Laser alignment of isopropylamine at 300 GW/cm²

Treat isopropylamine (SMILES CC(C)N), with the dihedral H–C–N–(lone pair) near 180°, as a rigid rotor with polarizabilities 7.78, 7.7 and 6.84 Å³ along its principal axes of inertia a, b and c (B3LYP/def2-SVPD), in a linearly polarized, nonresonant laser. With no angular momentum about the polarization, a state is a function of the polarization's direction n = (x, y, z) in that frame. In GHz, with L = −i n×∇ on the unit sphere, rounded rotational constants, a coupling of 0.3163 per Å³·GW/cm² and an isotropic shift dropped,

H = 8.33 L_x² + 7.91 L_y² + 4.63 L_z² − 89.2x² − 81.6y².

Ignoring nuclear spin, bound the ground level E, the distance δ to the lowest level that is odd under n → −n, and the alignment ⟨x²⟩. All claims are about this model, not about experiment.

Bounds, including derived ones, are rounded outwards (lower ones down, upper ones up). Percentages come from the printed numbers.

Write X = x², Y = y² and Z = z², so that X + Y + Z = 1. Since ‖(iL_x − w·yz)ψ‖² ≥ 0, L_x² ≥ w(Z − Y) − w²YZ for any real w, and cyclically for the other axes. The choices w = (−1.97, 2.53, −0.665) give

8.33 L_x² ≥ −16.4101(Z − Y) − 32.327897YZ,
7.91 L_y² ≥ 20.0123(X − Z) − 50.631119ZX,
4.63 L_z² ≥ −3.07895(Y − X) − 2.04750175XY,

so H ≥ U ≈ −66.109X − 68.269Y − 36.422Z − 32.328YZ − 50.631ZX − 2.048XY. A quadratic on a triangle is lowest at a corner, or at a stationary point of an edge or of the inside. The corners give −66.109, −68.269 and −36.422, and the stationary points −68.271 at (0, 0.993, 0.007) and −68.275 at (0.793, 0, 0.207). Hence E ≥ −68.28, where the potential alone gives −89.2.

The table shows what each square is worth, with the other w's optimized again. If the w's add to zero, U is the local energy of the exponential of a quadratic form, as in Barta's method. Slack is the distance to the best upper bound below, −66.2530014, relative to the zero-point energy 22.9.

choice | bound | slack
all three free | −68.28 | 8.9%
sum zero: (−1.924, 2.53, −0.606) | −68.42 | 9.5%
without 8.33 L_x² | −75.38 | 40%
without 7.91 L_y² | −78.9 | 55%
without 4.63 L_z² | −70.00 | 16%

From above, |x|² has ⟨x²⟩ = 5/7 and energy 12.54·4/3 − 89.2·5/7 − 81.6/7, so E ≤ −58.65, too high by 33% of the zero-point energy. To converge, keep the spherical harmonics of one parity up to degree J (Ritz's upper bound), and among the rest replace the potential by −89.2. That lowers H and leaves only degree J + 2 coupled, while higher degrees lie above 4.63(J + 4)(J + 5) − 89.2.

J (even, odd) | E | odd level | δ | time
0, 1 | [−76, −56] | [−62.7, −57.2] | [−7, 19] | 10 ms
2, 3 | [−66.36, −65.94] | [−60.696, −60.629] | [5.24, 5.74] | 10 ms
4, 5 | [−66.2534, −66.2507] | [−60.68433, −60.68407] | [5.5663, 5.5694] | 20 ms
6, 7 | [−66.2530069, −66.2530014] | [−60.68430097, −60.68430062] | [5.56870, 5.56871] | 20 ms

This passes the three squares at J = 2. Without the laser δ would be 12.54, so it is now 0.44 of that. E is concave in the coefficient 89.2 of −x², with slope −⟨x²⟩. It is at least −65.8245 at 88.3 and −66.6875 at 90.1, and at most −66.253 midway. So (−65.8245 + 66.253)/0.9 ≤ ⟨x²⟩ ≤ (−66.253 + 66.6875)/0.9, and the a axis of isopropylamine has 0.4761 ≤ ⟨x²⟩ ≤ 0.4828. The last Ritz state has means (0.479, 0.362, 0.159) for (X, Y, Z), uncertified.

Gaps and ratios use the printed bounds unless stated. Intermediate decimals and uncertified values are each rounded from full precision.